The third electron miniband of a nonpolar GaN/AlGaN superlattice with four layers in 5 nm

At zero in-plane momentum, an electron's envelope u(z) has H = −(d/dz) p (d/dz) + V, with p = (38.1/m) meV nm² for a relative mass m. These model layers repeat without end:

layer | material | d (nm) | V (meV) | m
1 | Al0.25Ga0.75N | 0.8 | 400 | 0.23
2 | GaN | 1.5 | 0 | 0.2
3 | Al0.5Ga0.5N | 1.2 | 850 | 0.26
4 | GaN | 1.5 | 0 | 0.2

Enclose miniband 3 for all Bloch vectors, in meV.

All bounds are rounded outwards (lower ones down, upper ones up). Widths, gaps and percentages come from the printed bounds.

A free (Neumann) cut lets u jump, so it can only lower the levels. A hard (Dirichlet) one forces u = 0, and can only raise them. Neither leaves any dependence on the Bloch vector. Cutting all four interfaces leaves boxes with levels V + p(jπ/d)², from j = 0 if free and j = 1 if hard. Here p ≈ 165.652, 190.50, 146.54, 190.50 and pπ²/d² ≈ 2554.6, 835.63, 1004.4, 835.63. Rounded outwards, the free levels start 0, 0, 400, 835 and the hard ones 836, 836, 1855, 2955.

Cutting through the middles of layers 1 and 3 leaves two wells.

between layers | lowest free levels ≥ | lowest hard levels ≤
1 and 3 | 171.4, 730.3, 1522.1 | 329.6, 1313.4, 2852.1
3 and 1 | 171.4, 730.3, 1522.1 | 329.6, 1313.4, 2852.1

Sorted, these put miniband 3 in [730.3, 1313.4] and miniband 4 above 730.3, which doesn't separate them.

Each level is certified by a count. A layer's solution with end values u and w gives ⟨H − E⟩ = a(u² + w²) − 2buw, where q = √(|E − V|/p), a = pq cot qd and b = pq/sin qd (hyperbolic if E < V). Adding these forms gives an exact Schur complement, a cyclic matrix in which neighbouring interfaces couple by −b (the last by +b if u is antiperiodic). So the levels below E number Σ ⌊qd/π⌋, over layers with E > V, plus that matrix's negative pivots (Wittrick–Williams).

By Floquet theory the bottom of miniband 3 is the third periodic level. At E = 730.3, with p and q unrounded in the later columns:

layer | E − V | q | qd | a | b
1 | 330.3 | 1.4121 | 1.130 | 110.448 | 258.677
2 | 730.3 | 1.9580 | 2.937 | −1797.000 | 1835.301
3 | −119.7 | 0.9038 | 1.085 | 166.617 | 101.097
4 | 730.3 | 1.9580 | 2.937 | −1797.000 | 1835.301

From the interface before layer 1, the diagonal is −1686.552, −1686.552, −1630.383, −1630.383 and the corner entry −1835.301. These rounded entries have pivots −1687, −1647, 415, 0.21, of the same signs as the exact ones, so the count is 0 + 2 = 2 and the bottom is above 730.3.

The top of miniband 3 is the third antiperiodic level. At E = 860.5:

layer | E − V | q | qd | a | b
1 | 460.5 | 1.6673 | 1.334 | 66.70 | 284.13
2 | 860.5 | 2.1253 | 3.188 | 8716.91 | −8726.31
3 | 10.5 | 0.2677 | 0.321 | 117.89 | 124.24
4 | 860.5 | 2.1253 | 3.188 | 8716.91 | −8726.31

From the interface before layer 1, the diagonal is 8783.61, 8783.61, 8834.80, 8834.80 and the corner entry −8726.31. These rounded entries have pivots 8784, 8774, 156, −0.31, of the same signs as the exact ones, so the count is 2 + 1 = 3 and the top is below 860.5.

Bisecting on the same count gives the levels for each choice of cut:

cut at | bottom ≥ | top ≤ | excess over the last row's width | time
every interface | 400 | 1855 | 1019% | –
every barrier | 730.3 | 1313.4 | 348% | 0.1 s
middle of layer 1 only | 730 | 1033 | 133% | 27 ms on average
middle of layer 2 only | 331 | 970 | 391% | –
middle of layer 3 only | 730.36 | 860.42 | none to these digits | –
middle of layer 4 only | 331 | 970 | 391% | –
no cut | 730.36 | 860.42 | – | 16 ms

With no cut, the bottom is also at most 730.37 and the top at least 860.41, so the width lies in [130.04, 130.06]. Miniband 2 ends in [329.53, 329.54], so the gap below lies in [400.82, 400.84]. Miniband 4 starts in [1032.38, 1032.39], so the gap above lies in [171.96, 171.98].